LiHe₂⁶⁺ as an isosceles triangle with an apex of 150°: a lower bound from the local energy of a combination of Slater functions

An electron moves around these fixed nuclei, with positions (x, y, z) in bohr:
  1: charge 3 at (−0.1, 0, 0)
  2: charge 2 at (0.16, 0.97, 0)
  3: charge 2 at (0.16, −0.97, 0)
E is the ground-state energy. In atomic units, without the constant repulsion between the nuclei, H = −∇²/2 + V, where V is the sum over the nuclei of −(charge)/(distance from the nucleus). Write Δ for ∇².
A variational calculation with many Gaussians gives E ≈ −8.557 (computed). The task is to prove a lower bound without a basis set.

Terms that are alike share a coefficient, and are written as sums:
  Σ is over all the nuclei
  Σ_A is over nucleus 1
  Σ_B is over nuclei 2 and 3
  Σ_K is over the pairs (1, 2) and (1, 3), 1.0 apart
  Σ_L is over the pair (2, 3), 1.9 apart
  Σ_T is over the triple (1, 2, 3)
Inside a sum, a, b and d are the electron's distances from the first, second and third nucleus. So |∇a| = 1 and Δa = 2/a, and c = ∇a·∇b is the cosine of the angle between the directions to the two nuclei. Also r² = x² + y² + z².

For a positive function P, which may have cusps but no kink across a surface, the local energy of φ = P is
  W = Hφ/φ = V − ΔP/(2P).
For any state ψ, integration by parts gives ⟨ψ|H − W|ψ⟩ = ∫|∇ψ − ψ∇φ/φ|²/2 ≥ 0, so E ≥ inf W (Barta's inequality). If P is a linear combination of fixed functions, W ≥ a given bound is one linear constraint on the coefficients for each point, so the best bound comes from linear programs, and needs no integrals. Only a few constraints are active. Adding a multiple of f to P changes W at the rate ((V − W)f − Δf/2)/P. The sum of these rates, weighted by the active constraints' Lagrange multipliers, is the rate at which the best bound starts to change, so it gives the coefficient's sign. The exception is an f that outgrows P far away, as a negative coefficient would then make P negative. Limits are for ε → 0⁺. Where W diverges, the constraint is that its leading coefficient is not negative, and the rates are those of that coefficient. The rates use the printed coefficients. Multipliers and optimized values are only computed. The multipliers add up to 1, apart from those where W diverges, and negligible ones are left out. “Proved” means that P > 0 and W ≥ the bound were verified for all configurations by interval arithmetic on boxes, with 1/r as a coordinate far away, and with each pole bounded through its coefficient. Proved bounds are rounded down, and the gaps and their percentages come from the bounds and E as printed.

Far away, W tends to −k²/2 if P falls off as exp(−kr), so the bound can only approach E if k ≤ √(−2E) ≈ 4.14. Start with equal orbitals on all the nuclei, P = Σ(exp(−3.8a)). At a nucleus, W has a pole with coefficient 3.8/P minus the charge. For one nucleus of each kind:
  nucleus 1: P ≈ 1.044, coefficient 0.640
  nucleus 2: P ≈ 1.023, coefficient 1.715
No pole is negative, and E ≥ −11.2 is proved, which leaves a gap of 2.6 to the computed E. W is lowest at (0.06, 0.42, 0), 0.45 from nucleus 1, which is constraint (1).

Each new term comes from a scan of simple ones, with exponents and constants sized from the variational calculation. Every candidate in turn is added, with all the coefficients roughly optimized, and is set aside if that fails or makes them very large. One of the rest is picked by how close its bound comes to the computed E, with a penalty for a long formula. The other candidates shown are sampled afterwards, favouring those that gain, but leaving out any that beat it or nearly tie. Pairs of the candidates shown are tried too, though some may be skipped. A pair is kept only if it looks clearly better than those tried that include the term picked and have no tiny coefficient. The search also tries dropping a term that it added earlier. These tries are reported only when they are adopted.

Round 1. About 80 candidates are tried for a term βf, including these:
  f = Σ_T(exp(−1.3a − 1.3b − 1.3d)).
  f = Σ_L((a + b) exp(−1.9a − 1.9b)), Δf = Σ_L((2/a − 3.8(a + b)/a + 2/b − 3.8(a + b)/b − 7.6(1 + c) + 7.22(1 + c)(a + b)) exp(−1.9a − 1.9b)). It outgrows P far away, so β ≥ 0.
  f = Σ_L(exp(−3a − 3b)), Δf = Σ_L((−6/a − 6/b + 18 + 18c) exp(−3a − 3b)).
  f = y² exp(−3.8√(0.5 + r²))/(0.5 + r²), Δf = (2/(0.5 + r²) − 26.6y²/((0.5 + r²)√(0.5 + r²)) − 14y²/(0.5 + r²)² + 14.44r²y²/(0.5 + r²)² + 19r²y²/((0.5 + r²)²√(0.5 + r²)) + 8r²y²/(0.5 + r²)³) exp(−3.8√(0.5 + r²)).
  f = y² exp(−3.8√(0.2 + r²))/(0.2 + r²), Δf = (2/(0.2 + r²) − 26.6y²/((0.2 + r²)√(0.2 + r²)) − 14y²/(0.2 + r²)² + 14.44r²y²/(0.2 + r²)² + 19r²y²/((0.2 + r²)²√(0.2 + r²)) + 8r²y²/(0.2 + r²)³) exp(−3.8√(0.2 + r²)).
  f = Σ_A(exp(−6a)), Δf = Σ_A((36 − 12/a) exp(−6a)).
  f = Σ_L(ab exp(−3a − 3b)), Δf = Σ_L((2a/b + 2b/a − 6a(2 + c) − 6b(2 + c) + 2c + 18ab(1 + c)) exp(−3a − 3b)).
With all the coefficients optimized again:
  f | rate at (1) | best β | bound
  Σ_T(exp(−1.3a − 1.3b − 1.3d)) | 0.70 | 4.4 | −9.62
  Σ_L((a + b) exp(−1.9a − 1.9b)) | 0.46 | 2.4 | −10.67
  Σ_L(exp(−3a − 3b)) | 0.063 | 48 | −10.14
  y² exp(−3.8√(0.5 + r²))/(0.5 + r²) | 0.51 | 0.80 | −10.81
  y² exp(−3.8√(0.2 + r²))/(0.2 + r²) | 2.6 | 0.17 | −10.76
  Σ_A(exp(−6a)) | −1.1 | −0.22 | −10.93
  Σ_L(ab exp(−3a − 3b)) | 0.033 | 54 | −10.22
Keep Σ_T(exp(−1.3a − 1.3b − 1.3d)), so that P = Σ(exp(−3.8a)) + β Σ_T(exp(−1.3a − 1.3b − 1.3d)).
With β = 4.4, E ≥ −9.63 is proved, which leaves a gap of 1.1.
At the optimum, the active constraint is:
  (1) (−0.108, 0.243, 0), 0.24 from nucleus 1: multiplier 1

Round 2. About 80 candidates are tried for a term γf, including these:
  f = Σ_L(exp(−3a − 3b)).
  f = Σ_A(exp(−10a)), Δf = Σ_A((100 − 20/a) exp(−10a)).
  f = Σ_B(exp(−3.8a)), Δf = Σ_B((14.44 − 7.6/a) exp(−3.8a)).
  f = Σ_K(b exp(−3.8a)), Δf = Σ_K((2/b − 7.6b/a + 14.44b − 7.6c) exp(−3.8a)). It outgrows P far away, so γ ≥ 0.
  f = Σ_L((a − b) exp(−3.8a) + (b − a) exp(−3.8b)), Δf = Σ_L((2/a − 2/b − 15.2 + 7.6b/a + 14.44a − 14.44b + 7.6c) exp(−3.8a) + (−2/a + 2/b − 15.2 + 7.6a/b − 14.44a + 14.44b + 7.6c) exp(−3.8b)).
With all the coefficients optimized again:
  f | rate at (1) | best γ | bound
  Σ_L(exp(−3a − 3b)) | −0.0070 | −23 | −9.48
  Σ_A(exp(−10a)) | −2.0 | −0.018 | −9.58
  Σ_B(exp(−3.8a)) | −0.84 | −0.83 | −8.98
  Σ_K(b exp(−3.8a)) | 0.66 | 5.4 | −9.44
  Σ_L((a − b) exp(−3.8a) + (b − a) exp(−3.8b)) | 0.85 | 0.37 | −9.28
Keep Σ_B(exp(−3.8a)), so that P = Σ(exp(−3.8a)) + β Σ_T(exp(−1.3a − 1.3b − 1.3d)) + γ Σ_B(exp(−3.8a)).
With γ = −0.8 and β = 4.4, E ≥ −8.99 is proved, which leaves a gap of 0.43.
At the optimum, the active constraints are:
  (1) (−0.33, 0.19, 0), 0.30 from nucleus 1: multiplier 0.54
  (2) (−0.44, 0.91, 0), 0.60 from nucleus 2: multiplier 0.46

Round 3. About 80 candidates are tried for a term δf, including these:
  f = y² exp(−3.8√(0.5 + r²))/(0.5 + r²).
  f = Σ_K((a + b) exp(−1.9a − 1.9b)), Δf = Σ_K((2/a − 3.8(a + b)/a + 2/b − 3.8(a + b)/b − 7.6(1 + c) + 7.22(1 + c)(a + b)) exp(−1.9a − 1.9b)). It outgrows P far away, so δ ≥ 0.
  f = Σ_K(ab exp(−3a − 3b)), Δf = Σ_K((2a/b + 2b/a − 6a(2 + c) − 6b(2 + c) + 2c + 18ab(1 + c)) exp(−3a − 3b)).
  f = Σ_A(a exp(−6a)), Δf = Σ_A((2/a − 24 + 36a) exp(−6a)).
With all the coefficients optimized again:
  f | rates at (1), (2) | weighted sum | best δ | bound
  y² exp(−3.8√(0.5 + r²))/(0.5 + r²) | −0.057, 0.22 | 0.070 | 0.31 | −8.96
  Σ_K((a + b) exp(−1.9a − 1.9b)) | −0.41, 3.0 | 1.2 | 0.090 | −8.93
  Σ_K(ab exp(−3a − 3b)) | 0.0030, 0.23 | 0.11 | 1.3 | −8.87
  Σ_A(a exp(−6a)) | 0.61, −0.17 | 0.25 | 0.14 | −8.95
Keep Σ_K(ab exp(−3a − 3b)), so that P = Σ(exp(−3.8a)) + β Σ_T(exp(−1.3a − 1.3b − 1.3d)) + γ Σ_B(exp(−3.8a)) + δ Σ_K(ab exp(−3a − 3b)).
With δ = 1.3, γ = −0.88 and β = 3.3, E ≥ −8.88 is proved, which leaves a gap of 0.32.
At the optimum, the active constraints are:
  (1) (−0.24, 0.28, 0), 0.31 from nucleus 1: multiplier 0.95
  (2) (0.02, 0.83, 0), 0.20 from nucleus 2: multiplier 0.05

Round 4. So far k = 3.8. Try other values in P = Σ(exp(−ka)) + β Σ_T(exp(−ka/3 − kb/3 − kd/3)) + γ Σ_B(exp(−ka)) + δ Σ_K(ab exp(−3a − 3b)), with k/3 rounded up to two digits, optimizing the coefficients for each:
  k = 2.9: −10.25
  k = 3.3: −9.35
  k = 3.5: −8.99
  k = 3.8: −8.87
  k = 4.1: −9.53
So k stays at 3.8.

Round 5. About 80 candidates are tried for a term ηf, including these:
  f = Σ_L(ab exp(−3a − 3b)).
  f = Σ_K((a² − b²) exp(−6a)), Δf = Σ_K((−36a + 12b²/a + 36a² − 36b² + 24bc) exp(−6a)).
  f = Σ_A(exp(−6a)).
  f = r² exp(−3.8√(0.2 + r²)), Δf = (6 + 14.44r⁴/(0.2 + r²) + 3.8r⁴/((0.2 + r²)√(0.2 + r²)) − 26.6r²/√(0.2 + r²)) exp(−3.8√(0.2 + r²)). It outgrows P far away, so η ≥ 0.
With all the coefficients optimized again:
  f | rates at (1), (2) | weighted sum | best η | bound
  Σ_L(ab exp(−3a − 3b)) | −0.0047, −0.048 | −0.0069 | −17 | −8.77
  Σ_K((a² − b²) exp(−6a)) | 1.6, 1.1 | 1.6 | 0.048 | −8.84
  Σ_A(exp(−6a)) | −1.2, −0.58 | −1.2 | −0.082 | −8.83
  r² exp(−3.8√(0.2 + r²)) | −0.26, −0.34 | −0.26 | no gain (meaning under about 1% of what is left to gain)
Keep Σ_L(ab exp(−3a − 3b)), so that P = Σ(exp(−3.8a)) + β Σ_T(exp(−1.3a − 1.3b − 1.3d)) + γ Σ_B(exp(−3.8a)) + δ Σ_K(ab exp(−3a − 3b)) + η Σ_L(ab exp(−3a − 3b)).
With η = −17, δ = 2.6, γ = −0.89 and β = 3.81, E ≥ −8.78 is proved, which leaves a gap of 0.22.
At the optimum, the active constraints are:
  (1) (−0.2, 0.256, 0), 0.27 from nucleus 1: multiplier 0.553
  (2) (−0.72, 0, 0), 0.62 from nucleus 1: multiplier 0.25
  (3) (0.91, 0.74, 0), 0.78 from nucleus 2: multiplier 0.15
  (4) (−0.07, 0.92, 0), 0.24 from nucleus 2: multiplier 0.04
  (5) (0.93, 0, 0), 1.0 from nucleus 1: multiplier 0.007

Round 6. About 80 candidates are tried for a term ζf, including these:
  f = x² exp(−6√(0.2 + r²)), Δf = (2 + 36r²x²/(0.2 + r²) + 6r²x²/((0.2 + r²)√(0.2 + r²)) − 42x²/√(0.2 + r²)) exp(−6√(0.2 + r²)).
  f = x exp(−3.8√(0.5 + r²))/(0.5 + r²), Δf = (−19x/((0.5 + r²)√(0.5 + r²)) − 10x/(0.5 + r²)² + 14.44r²x/(0.5 + r²)² + 19r²x/((0.5 + r²)²√(0.5 + r²)) + 8r²x/(0.5 + r²)³) exp(−3.8√(0.5 + r²)).
  f = Σ_T(abd exp(−1.3a − 1.3b − 1.3d)).
  f = Σ_K((b² − a²) exp(−10b)), Δf = Σ_K((20a²/b − 60b − 100a² + 40ac + 100b²) exp(−10b)).
  f = Σ_L((a + b)² exp(−1.9a − 1.9b)), Δf = Σ_L((4(a + b)/a − 3.8(a + b)²/a + 4(a + b)/b − 3.8(a + b)²/b + 4(1 + c) − 15.2(1 + c)(a + b) + 7.22(1 + c)(a + b)²) exp(−1.9a − 1.9b)). It outgrows P far away, so ζ ≥ 0.
  f = x exp(−6√(0.2 + r²)), Δf = (36r²x/(0.2 + r²) + 6r²x/((0.2 + r²)√(0.2 + r²)) − 30x/√(0.2 + r²)) exp(−6√(0.2 + r²)).
With all the coefficients optimized again:
  f | rates at (1), (2), (3), (4), (5) | weighted sum | best ζ | bound
  x² exp(−6√(0.2 + r²)) | −0.0036, 0.17, 0.0059, −0.014, 0.16 | 0.042 | no gain
  x exp(−3.8√(0.5 + r²))/(0.5 + r²) | −0.31, −0.47, 0.030, 0.016, 0.43 | −0.28 | −0.25 | −8.736
  Σ_T(abd exp(−1.3a − 1.3b − 1.3d)) | −0.20, 0.31, 1.3, −0.58, 1.4 | 0.15 | no gain
  Σ_K((b² − a²) exp(−10b)) | −0.0034, −0.00099, 0.37, 11, −0.0010 | 0.49 | 0.0053 | −8.767
  Σ_L((a + b)² exp(−1.9a − 1.9b)) | −0.69, 0.52, 4.7, 0.019, 3.8 | 0.48 | no gain
  x exp(−6√(0.2 + r²)) | −0.17, −0.087, −0.043, 0.0063, 0.0066 | −0.12 | −0.53 | −8.730
Keep x exp(−6√(0.2 + r²)), so that P = Σ(exp(−3.8a)) + β Σ_T(exp(−1.3a − 1.3b − 1.3d)) + γ Σ_B(exp(−3.8a)) + δ Σ_K(ab exp(−3a − 3b)) + η Σ_L(ab exp(−3a − 3b)) + ζx exp(−6√(0.2 + r²)).
With ζ = −0.53, η = −19, δ = 2.2, γ = −0.87 and β = 4.5, E ≥ −8.734 is proved, which leaves a gap of 0.18.
At the optimum, the active constraints are:
  (1) (−0.83, 0, 0), 0.73 from nucleus 1: multiplier 0.38
  (2) (−0.73, 1.2, 0), 0.92 from nucleus 2: multiplier 0.19
  (3) (0.83, 0.87, 0), 0.68 from nucleus 2: multiplier 0.17
  (4) (−0.11, 0.21, 0), 0.21 from nucleus 1: multiplier 0.16
  (5) (0.15, 0, 0), 0.25 from nucleus 1: multiplier 0.1

Round 7. About 80 candidates are tried for a term κf, including these:
  f = y² exp(−6√(0.5 + r²)), Δf = (2 + 36r²y²/(0.5 + r²) + 6r²y²/((0.5 + r²)√(0.5 + r²)) − 42y²/√(0.5 + r²)) exp(−6√(0.5 + r²)).
  f = Σ_K(exp(−1.9a − 1.9b)/(a + b)), Δf = Σ_K((−3.8/(a(a + b)) − 3.8/(b(a + b)) + 7.22(1 + c)/(a + b) − 2/(a(a + b)²) − 2/(b(a + b)²) + 7.6(1 + c)/(a + b)² + 4(1 + c)/(a + b)³) exp(−1.9a − 1.9b)).
  f = Σ_K(b² exp(−3.8a)), Δf = Σ_K((6 − 7.6b²/a + 14.44b² − 15.2bc) exp(−3.8a)). It outgrows P far away, so κ ≥ 0.
  f = Σ_L(exp(−1.9a − 1.9b)/(a + b)), Δf = Σ_L((−3.8/(a(a + b)) − 3.8/(b(a + b)) + 7.22(1 + c)/(a + b) − 2/(a(a + b)²) − 2/(b(a + b)²) + 7.6(1 + c)/(a + b)² + 4(1 + c)/(a + b)³) exp(−1.9a − 1.9b)).
  f = Σ_B(exp(−3.8a)/(1 + a)), Δf = Σ_B((−7.6/(a(1 + a)) + 14.44/(1 + a) − 2/(a(1 + a)²) + 7.6/(1 + a)² + 2/(1 + a)³) exp(−3.8a)).
  f = y² exp(−6√(0.2 + r²)), Δf = (2 + 36r²y²/(0.2 + r²) + 6r²y²/((0.2 + r²)√(0.2 + r²)) − 42y²/√(0.2 + r²)) exp(−6√(0.2 + r²)).
With all the coefficients optimized again:
  f | rates at (1), (2), (3), (4), (5) | weighted sum | best κ | bound
  y² exp(−6√(0.5 + r²)) | −0.013, 0.0014, 0.0048, −0.0047, −0.021 | −0.0067 | −1.0 | −8.728
  Σ_K(exp(−1.9a − 1.9b)/(a + b)) | −0.51, −0.50, −0.66, 0.77, −0.44 | −0.32 | −0.016 | −8.727
  Σ_K(b² exp(−3.8a)) | 4.5, 2.8, 0.49, −0.079, −3.1 | 2.0 | 0.0069 | −8.723
  Σ_L(exp(−1.9a − 1.9b)/(a + b)) | −0.0058, −0.032, 0.032, −0.088, −0.050 | −0.022 | −2.8 | −8.690
  Σ_B(exp(−3.8a)/(1 + a)) | −0.16, −0.94, −1.0, −0.62, −0.50 | −0.56 | −0.080 | −8.713
  y² exp(−6√(0.2 + r²)) | −0.031, −0.011, −0.0034, 0.012, −0.095 | −0.022 | −0.48 | −8.726
Keep Σ_L(exp(−1.9a − 1.9b)/(a + b)), so that P = Σ(exp(−3.8a)) + β Σ_T(exp(−1.3a − 1.3b − 1.3d)) + γ Σ_B(exp(−3.8a)) + δ Σ_K(ab exp(−3a − 3b)) + η Σ_L(ab exp(−3a − 3b)) + ζx exp(−6√(0.2 + r²)) + κ Σ_L(exp(−1.9a − 1.9b)/(a + b)).
With κ = −3, ζ = −0.56, η = −14, δ = 2, γ = −0.84 and β = 5.29, E ≥ −8.695 is proved, which leaves a gap of 0.14.

In all, P = Σ(exp(−3.8a)) + 5.29 Σ_T(exp(−1.3a − 1.3b − 1.3d)) − 0.84 Σ_B(exp(−3.8a)) + 2 Σ_K(ab exp(−3a − 3b)) − 14 Σ_L(ab exp(−3a − 3b)) − 0.56x exp(−6√(0.2 + r²)) − 3 Σ_L(exp(−1.9a − 1.9b)/(a + b))
gives E ≥ −8.695. The gap is 1.6% of the binding energy, −E.